Magnetization curves of an Ising model on the pyrochlore lattice, with J₁, J₂, J₃, J₃′ and J₄

The infinite pyrochlore lattice has sites (0,0,0), (1,1,0), (1,0,1), (0,1,1), repeated with periods (2,2,0), (2,0,2) and (0,2,2), with metric R² = x² + y² + z². Each site has a spin σ = ±1, and H = Σ J σᵢσⱼ, counting each pair once, with couplings labelled by symmetry class.

class | R² | example | pairs per site
1 | 2 | (0,0,0) to (1,1,0) | 3
2 | 6 | (0,0,0) to (2,−1,1) | 6
3 | 8 | (0,0,0) to (−2,2,0), no site at its midpoint | 3
3′ | 8 | (0,0,0) to (2,2,0), a site at its midpoint | 3
4 | 10 | (0,0,0) to (−3,1,0) | 6

Bound the least energy per site E₀ at each magnetization M from 0 to 1/2, for (J₁, J₂, J₃, J₃′, J₄) = (10, 1, 3, 2, 1).

With spatial averages M = ⟨σ⟩ and C = ⟨σᵢσⱼ⟩, the energy per site is E = 3J₁C₁ + 6J₂C₂ + 3J₃C₃ + 3J₃′C₃′ + 6J₄C₄. An inequality that holds in every state of a small cluster can be averaged over all the cluster's symmetry images. That makes it a linear constraint on these moments in any configuration, periodic or not. Below, a, b, c, … are the values on a cluster's sites, in order, and brackets give the classes of their pairs. Coexisting domains of two structures attain the chord between their points (M, E). Kanamori's method proves a chord to be E₀ by writing E minus the chord as a sum of nonnegative terms.

For (10, 1, 3, 2, 1), E = 30C₁ + 6C₂ + 9C₃ + 6C₃′ + 6C₄. A search of periodic cells suggests these structures, with moments (M, C₁, C₂, C₃, C₃′, C₄):
I: σ = −1 only where 2x + y ≡ 0, 1 mod 4 (8-site cell); (0, −1/3, 1/3, −1/3, −1/3, −1/3); E = −15
II: σ = −1 only where 3y + 2z ≡ 0, 1, 4, 5, 8 mod 12 (24-site cell); (1/6, −2/9, 2/9, −2/9, −2/9, −2/9); E = −10
III: σ = −1 only at (3,3,−4), (0,1,−3), (2,3,−3), (2,0,−2), (1,2,−1), (0,0,0), (3,3,0), (0,1,1), (2,0,2), (2,1,3), (1,2,3), (3,3,4), (0,1,5), (2,0,6), (0,2,6), (1,2,7), with periods (4,0,0), (0,4,0), (0,0,12) (48-site cell); (1/3, −1/9, 5/18, −1/9, −1/9, −1/9); E = −4
IV: σ = −1 only at (0,0,0), (3,2,1), (1,3,2), (2,1,3), with periods (4,0,0), (0,4,0), (0,0,4) (16-site cell); (1/2, 0, 1/2, 0, 0, 0); E = 3

On the regular tetrahedron a (0,0,0), b (1,1,0), c (1,0,1), d (0,1,1) [all pairs in class 1], ⟨(a+b+c+d−1)²⟩ = 5 − 8M + 12C₁ ≥ 1, as the sum is odd, so L₁ = 1 − 2M + 3C₁ ≥ 0.
On the regular tetrahedron a (0,0,0), b (2,2,0), c (2,0,2), d (0,2,2) [bc, bd, cd in class 3; ab, ac, ad in 3′], ⟨(a+b+c+d−1)²⟩ = 5 − 8M + 6C₃ + 6C₃′ ≥ 1, so L₂ = 2 − 4M + 3C₃ + 3C₃′ ≥ 0.
On a (3,−1,0), b (4,0,0), c (1,1,0), d (2,2,0), e (2,−1,1), f (1,0,1), g (4,1,1), k (3,2,1), add these lines, whose means follow the arrows:
  −(a + b + c + d + e + f + g + k) → −8M
  ab + ae + bg + cd + cf + dk + ef + gk → 8C₁
  af + ag + be + bk + ce + ck + df + dg → 8C₂
  ac + bd + eg + fk → 4C₃
  ad + ak + bc + bf + cg + de + ek + fg → 8C₄
Over 2⁸ states the least sum is −4, so L₃ = 1 − 2M + 2C₁ + 2C₂ + C₃ + 2C₄ ≥ 0.
Chord I–II is exact, as E − (30M − 15) = 8L₁ + 2L₂ + 3L₃ ≥ 0.
On the tetrahedron a (0,0,0), b (−3,1,0), c (−3,0,1), d (0,1,1) [ad, bc in 1; ab, ac, bd, cd in 4], ⟨(a+b+c+d−1)²⟩ = 5 − 8M + 4C₁ + 8C₄ ≥ 1, so L₄ = 1 − 2M + C₁ + 2C₄ ≥ 0.
On a (3,0,−1), b (2,1,−1), c (3,−1,0), d (0,0,0), e (1,1,0), f (2,2,0), g (2,−1,1), k (1,0,1), l (2,0,2), add:
  −2(a + b + c + d + e + f + g + k + l) → −18M
  ab + ac + be + bf + cg + de + dk + ef + ek + gk + gl + kl → 12C₁
  ae + af + ag + bc + bd + bk + ck + cl + dg + eg + el + fk → 12C₂
  ak + bg + ce + fl → 4C₃
  df + dl → 2C₃′
  ad + al + bl + cd + cf + fg → 6C₄
Over 2⁹ states the least sum is −6, so L₅ = 3 − 9M + 6C₁ + 6C₂ + 2C₃ + C₃′ + 3C₄ ≥ 0.
On a (1,1,0), b (2,2,0), c (1,0,1), d (0,1,1), e (3,2,1), f (2,3,1), g (3,1,2), k (0,2,2), l (2,1,3), m (1,2,3), add:
  −3(a + b + c + f + g + k + l + m) − 6(d + e) → −36M
  2(ad + be + cd + dk + ef + eg) + ab + ac + bf + gl + km + lm → 18C₁
  2(ae + bd + dm + el) + af + ak + bc + bg + cg + ck + cl + fg + fk + fm + gm + kl → 20C₂
  2(ce + df + dl + em) + ag + bk + cm + fl → 12C₃
  4de + 2(dg + ek) + al + am + bl + bm + cf + gk → 14C₄
Over 2¹⁰ states the least sum is −12, so L₆ = 6 − 18M + 9C₁ + 10C₂ + 6C₃ + 7C₄ ≥ 0.
On the sites of L₆, add:
  −3(a + b + c + d + e + f + g + k + l + m) → −30M
  ab + ac + ad + be + bf + cd + dk + ef + eg + gl + km + lm → 12C₁
  ae + af + ak + bc + bd + bg + cg + ck + cl + dm + el + fg + fk + fm + gm + kl → 16C₂
  ag + bk + ce + cm + df + dl + em + fl → 8C₃
  al + am + bl + bm + cf + de + dg + ek + gk → 9C₄
Over 2¹⁰ states the least sum is −9, so L₇ = 9 − 30M + 12C₁ + 16C₂ + 8C₃ + 9C₄ ≥ 0.
Chord II–III is not proved: E − (36M − 1881/116) = (3635/464)L₁ + (56/29)L₂ + (495/464)L₄ + (6/29)L₅ + (12/29)L₆ + (9/232)L₇ ≥ 0 falls 25/116 short, at moments (31/116, −9/58, 6/29, −15/116, −21/116, −9/58) for which no structure was found.
On the sites of L₃, add:
  −3(a + b + c + d + e + f + g + k) → −24M
  ab + ae + bg + cd + cf + dk + ef + gk → 8C₁
  af + ag + be + bk + ce + ck + df + dg → 8C₂
  ac + bd + eg + fk → 4C₃
  ad + ak + bc + bf + cg + de + ek + fg → 8C₄
Over 2⁸ states the least sum is −8, so L₈ = 2 − 6M + 2C₁ + 2C₂ + C₃ + 2C₄ ≥ 0.
Chord III–IV is exact, as E − (42M − 18) = 8L₁ + 2L₂ + 3L₈ ≥ 0.

So in a field, with energy E − hM, M = 0 for 0 < h < 30. This leaves out the structures next to an unproved chord. A linear program at fixed M also bounds E₀, starting from the range that the one-site moment leaves each term alone (Fréchet's inequalities). The table gives its bound at the M of I, II, III and IV as larger clusters are admitted, and the worst gap there, relative to the 15 by which I beats a random arrangement with the same M, which has E = 0.

M | 0 | 1/6 | 1/3 | 1/2 | gap
each term alone (Fréchet) | −57 | −38 | −19 | 0 | 280%
plus L on ≤ 4 sites | −25 | −50/3 | −25/3 | 0 | 67%
plus L on ≤ 8 sites | −15 | −10 | −4 | 3 | 0
plus L on ≤ 9 sites | −15 | −10 | −4 | 3 | 0
plus L on ≤ 10 sites | −15 | −10 | −4 | 3 | 0

The searches whose results were kept took 1 s, with candidate clusters and inequalities already listed.